Weighted clusters for the spin-1/2 Heisenberg model in a field on a six-coordinated trigonal net, J = (0.4, 1), h = 2.5

Spins 1/2 sit on an infinite six-coordinated trigonal net. Its 3D cell has six sites (A1 to A6), and A2(−1,0,0) is A2 shifted by (−1,0,0) cells. Each cell's 18 bonds form two symmetry classes:
class 1, J₁ = 0.4: A1–A2, A1–A2(−1,0,0), A1–A5, A1–A5(−1,0,0), A2–A3, A2–A3(1,0,0), A3–A6(0,0,1), A3–A6(1,0,1), A4–A5(0,0,−1), A4–A5(−1,0,−1), A4–A6, A4–A6(1,0,0) (making one-dimensional strands)
class 2, J₂ = 1: A1–A6, A1–A6(0,1,0), A2–A4, A2–A4(1,−1,1), A3–A5(0,−1,0), A3–A5(0,−1,1) (making chains)
H = Σ J Sᵢ·Sⱼ − h Σ Sᶻᵢ counts each bond once, with h = 2.5 and ħ = 1. Bound the ground-state energy per site, e.

Bounds are rounded outwards (lower ones down, upper ones up), and a tiny safety margin can shift even round values. Unless stated otherwise, gaps and percentages come from the printed numbers.

Let c₁, c₂ be the means of ⟨S·S⟩ over each class and m that of ⟨Sᶻ⟩ over the sites. Then e = 0.8 c₁ + c₂ − 2.5 m. Let each bond take the field (25/36)|J| from each end. One bond splits by its total Sᶻ, with levels −0.3, 0.1, −8/45, 17/45 in class 1; −0.75, 0.25, −4/9, 17/18 in class 2. Term by term, e ≥ −2 × 0.3 − 0.75 = −1.3500.

Any state bounds e from above. These repeat a unit along the given cell vectors, perhaps with commuting or disjoint gates on top, so that interval arithmetic can evaluate them on the infinite lattice.
optimized unit | repeated by | e ≤
six unentangled spins | (1,0,0) (0,1,0) (0,0,1) | −0.8840
six spins with 18 commuting gates exp(−iθSᶻSᶻ), one a bond, in local axes | (1,0,0) (0,1,0) (0,0,1) | −0.9114
one 16-site and one 8-site cluster | (2,−1,1) (1,1,0) (1,0,−1) | −0.9041
one 16-site and one 8-site cluster joined by five 4-site gates | (2,1,−1) (1,0,1) (1,−1,0) | −0.9087

For Anderson's cluster bound, spread one cell's total couplings, 4.8 for c₁, 6 for c₂ and −15 for m, over the matching terms in a cluster, to make an operator W. Averaged over its symmetry copies, ⟨W⟩ = 6e in the ground state, so e ≥ λ/6 for its lowest eigenvalue λ. The weights can be tuned, and other terms added with weights that cancel over equivalent places, since neither changes that average. These are six of 50 clusters tried with tuned weights, each the best trade-off of bound and simplicity in its size range, except V, picked as a weaker contrast:
I, A1 with four of its six neighbours: A1, A5, A2(−1,0,0), A6, A6(0,1,0)
II, A1 with its six neighbours: A1, A5, A2(−1,0,0), A2, A5(−1,0,0), A6, A6(0,1,0)
III, A1 with its six neighbours and two further sites: A1, A5, A2(−1,0,0), A2, A5(−1,0,0), A6, A6(0,1,0), A4, A3(−1,1,−1)
IV, A1 with its six neighbours and four further sites: A1, A5, A2(−1,0,0), A2, A5(−1,0,0), A6, A6(0,1,0), A4, A3(−1,1,−1), A4(−1,0,0), A3(0,1,−1)
V, a class-1 hexagon with six of its 18 neighbours: A1, A2, A3, A6(1,0,1), A4(0,0,1), A5, A4, A2(0,0,1), A3(0,1,0), A5(0,−1,0), A6(0,1,0), A1(1,−1,1)
VI, A1 with its six neighbours and six further sites: A1, A5, A2(−1,0,0), A2, A5(−1,0,0), A6, A6(0,1,0), A4, A3(−1,1,−1), A4(−1,0,0), A3(0,1,−1), A5(−1,0,−1), A2(−1,1,−1)

The table has certified lower bounds on e, with the number of free weights in brackets. The gap is from a row's best bound to the best trial state's energy, relative to that energy's magnitude, 0.9114.
cluster | sites | bonds by class | equal weights | tuned weights | added pair terms | added three-site terms | gap | seconds
I | 5 | 2+2 | −1.4285 | −1.0201 (2) | none free | none free | 12% | 0.1
II | 7 | 4+2 | −1.5323 | −0.9765 (4) | −0.9765 (6) | none free | 7.1% | 0.3
III | 9 | 6+4 | −1.1688 | −0.9696 (7) | −0.9644 (19) | −0.9639 (36) | 5.8% | 0.7
IV | 11 | 8+6 | −1.0370 | −0.9600 (10) | −0.9537 (36) | −0.9522 (129) | 4.5% | 8
V | 12 | 6+6 | −1.1079 | −0.9974 (1) | −0.9904 (3) | −0.9903 (4) | 8.7% | 1
VI | 13 | 12+8 | −1.0460 | −0.9582 (14) | −0.9481 (62) | not run | 4.0% | 15
On VI, tuned weights close 65% of the gap from −1.0460 and added pair terms 7.5%. The 11 sites of IV beat the 12 of V by 0.0381.

Number the sites of IV from 1 to 11. Each row's terms share its weight evenly.
for | terms | equal weight | mean in a ground state of that W | tuned weight
c₁ | 1–2, 1–3 | 1.2 | −0.250 | 1.8
c₁ | 1–4, 1–5 | 1.2 | −0.250 | 1.8
c₁ | 6–8, 7–9 | 1.2 | −0.066 | 0.6
c₁ | 6–10, 7–11 | 1.2 | −0.066 | 0.6
c₂ | 1–6, 1–7 | 2 | −0.374 | 4.6
c₂ | 2–11, 3–10 | 2 | 0.014 | 0.7
c₂ | 4–8, 5–9 | 2 | 0.014 | 0.7
m | 1 | −15/11 | −0.124 | −6.1
m | 2, 3 | −30/11 | 0.402 | −1.5
m | 4, 5 | −30/11 | 0.402 | −1.5
m | 6, 7 | −30/11 | 0.303 | −4.1
m | 8, 9 | −30/11 | 0.353 | −0.9
m | 10, 11 | −30/11 | 0.353 | −0.9
Equal weights let m be −0.124 on site 1 but 0.402 on the equivalent site 4. Tuning gives these two terms the weights −6.1 and −0.75, and both means become 0.270 in a mixture of the tuned W's lowest states. For total Sᶻ = 3/2, 5/2, 7/2, 9/2, 11/2, W's lowest levels are −5.6540, −5.7598, −5.7608, −5.6444, −4.8000, and no other sector goes below the least of them. With these rounded weights, interval Cholesky factorization proves W ≥ −5.7609, so e ≥ −0.9602. The table's −0.9600 comes from a separate certificate, with the weights tuned to seven decimals.

That optimum still tells apart operators that the lattice makes equivalent. Added terms equalize the sets (a), (b) and (c) in turn, each the best of up to four tried, using six of the 26 further free weights.
set | added terms | mean just before its turn | weight
(a) | SˣSˣ + SʸSʸ on 1–8, 1–9 | 0.148 | −1.54
(a) | SˣSˣ + SʸSʸ on 2–7, 3–6 | 0.182 | 1.1
(a) | SˣSˣ + SʸSʸ on 8–11, 9–10 | 0.173 | 0.44
(b) | SˣSˣ + SʸSʸ on 1–10, 1–11 | 0.150 | −0.84
(b) | SˣSˣ + SʸSʸ on 4–6, 5–7 | 0.177 | 0.66
(b) | SˣSˣ + SʸSʸ on 8–9 | 0.182 | 0.18
(c) | Sᶻ₁Sᶻ₈, Sᶻ₁Sᶻ₉ | 0.072 | −0.61
(c) | Sᶻ₂Sᶻ₇, Sᶻ₃Sᶻ₆ | 0.077 | 0.44
(c) | Sᶻ₉Sᶻ₁₀, Sᶻ₈Sᶻ₁₁ | 0.076 | 0.17
The 13 earlier weights are now 2.17, 1.97, 0.24, 0.42, 4.95, 0.53, 0.52, −7.29, −1.49, −1.35, −3.59, −0.52, −0.76. With this rounding, W ≥ −5.7260, so e ≥ −0.9544, a gain of 0.0058. With unrounded weights, the three steps bring 59.2%, 36.4% and 4.4% of the gain. The table's −0.9537 comes from a separate certificate, with all 36 free weights tuned to seven decimals.

The best lower bound is the table's entry for VI with added pair terms, whose certificate isn't printed. So −0.9481 ≤ e ≤ −0.9114, which is 0.0274 to 0.0641 below the unentangled state's −0.8840. Diagonalizing 12 sites with periods (1,0,1) (1,−1,0) (0,1,−1) gives an uncertified −0.9374.
uncertified mean | optimum of cluster VI | best trial state | difference × coefficient in e
c₁ | −0.1128 | −0.0643 | 0.0388
c₂ | −0.1744 | −0.0935 | 0.0809
m | 0.2734 | 0.3066 | −0.0830
The last column adds up to 0.0367, which is cluster VI's gap.

Retuning cluster IV, without added terms, at other values of h gives these bounds, beside its uncertified means:
h | e ≥ | c₁ | c₂ | m
1 | −0.6858 | −0.23 | −0.40 | 0.10
1.5 | −0.7509 | −0.21 | −0.36 | 0.15
2 | −0.8416 | −0.17 | −0.28 | 0.21
3 | −1.1141 | −0.05 | −0.07 | 0.33
3.5 | −1.3091 | 0.07 | 0.07 | 0.41
4.5 | −1.8001 | 0.25 | 0.25 | 0.50
Used as a trial state at another h, the original ground state has energy e + (−m)(h − 2.5), which can't be below that row's bound. Since e ≤ −0.9114, h = 3.5 gives m ≤ (−1.3091 + 0.9114)/(−1) ≤ 0.398 and h = 1.5 gives m ≥ (−0.7509 + 0.9114)/1 ≥ 0.160.